Two electrons in an elliptic quantum dot

Two electrons in a trap with frequencies 1 and 1.8 have the relative Hamiltonian H = p² + ¼[x² + 3.24y²] + λ/r on ℝ², in oscillator units, with λ = 2. E₁ ≤ E₂ ≤ … are its triplet levels that are even in x and odd in y.

Bounds, including ρ, are rounded outwards (lower ones down, upper ones up). Gaps come from the printed numbers.

At λ = 0, the levels (i + ½) + 1.8(j + ½), with i even and j odd, begin with 3.2 at (0, 1), 5.2 at (2, 1), 6.8 at (0, 3), 7.2 at (4, 1) and 8.8 at (2, 3). The tangent 2/r ≥ 3/1.86 − r²/1.86³ takes 0.6216 off each squared trap frequency, leaving modes 0.6151 and 1.6181. So E₁ ≥ 4.347 from 1.6129 + 0.5 × 0.6151 + 1.5 × 1.6181 and E₂ ≥ 5.577 from 1.6129 + 2.5 × 0.6151 + 1.5 × 1.6181.

Trial functions are rᵏ sin lθ exp(−0.325r²), with θ the angle from the x axis and |l| ≤ k ≤ D. H sends rᵏ to (l² − k²)rᵏ⁻² + λrᵏ⁻¹ + (1.3k + 1.3)rᵏ + (0.3875 − 0.56 cos²θ)rᵏ⁺², and between l = 1, 3 and 5, cos²θ has diagonal 1/4, 1/2, 1/2 and couplings 1/4 and 1/4.

Levels rise with λ, and if Eₙ₊₁ ≥ ρ, a state with mean η < ρ and variance σ² proves Eₙ ≥ η − σ²/(ρ − η). So start from E₅ ≥ 8.8, and raise λ while the Ritz value of E₄ (D = 28) stays under that.
λ | Ritz values just below η | η − σ²/(ρ − η) | from here on
2 | 4.62, 6.16, 7.91 | 8.1057 − (1.2×10⁻¹³)/(8.8 − 8.1057) | E₄ ≥ 8.105

At λ = 2, take ρ = 8.105. On the lowest three Ritz vectors, each negative eigenvalue μ of H − ρ against (H − ρ)² gives one of Lehmann's lower bounds ρ + 1/μ, from E₃ down. E₁'s gap is relative to its Coulomb shift 1.42.
D | functions | E₃ | E₂ | E₁ | σ² for E₁ | gap | time
4 | 6 | [5.98, 8.04] | [4.62, 6.48] | [3.77, 4.64] | 0.061 | 61% | 9 ms
6 | 12 | [7.40, 7.96] | [6.09, 6.21] | [4.6164, 4.6184] | 0.0058 | 0.14% | 10 ms
8 | 20 | [7.53, 7.93] | [6.153, 6.168] | [4.61739, 4.61751] | 0.00037 | 0.0085% | 10 ms
12 | 42 | [7.9015, 7.9106] | [6.164804, 6.164862] | [4.61746968, 4.61746991] | 7.8×10⁻⁷ | 1.6×10⁻⁵% | 30 ms
16 | 72 | [7.910384, 7.910429] | [6.16485308, 6.16485322] | [4.617469856, 4.617469857] | 1.1×10⁻⁹ | 7.0×10⁻⁸% | 40 ms
For E₁ alone, ρ = 5.577 would have served too. E₁'s trial state has weights 0.9202, 0.0762, 0.0035, 0.0001 in l = 1, 3, 5, 7, and under 0.0001 in each other l.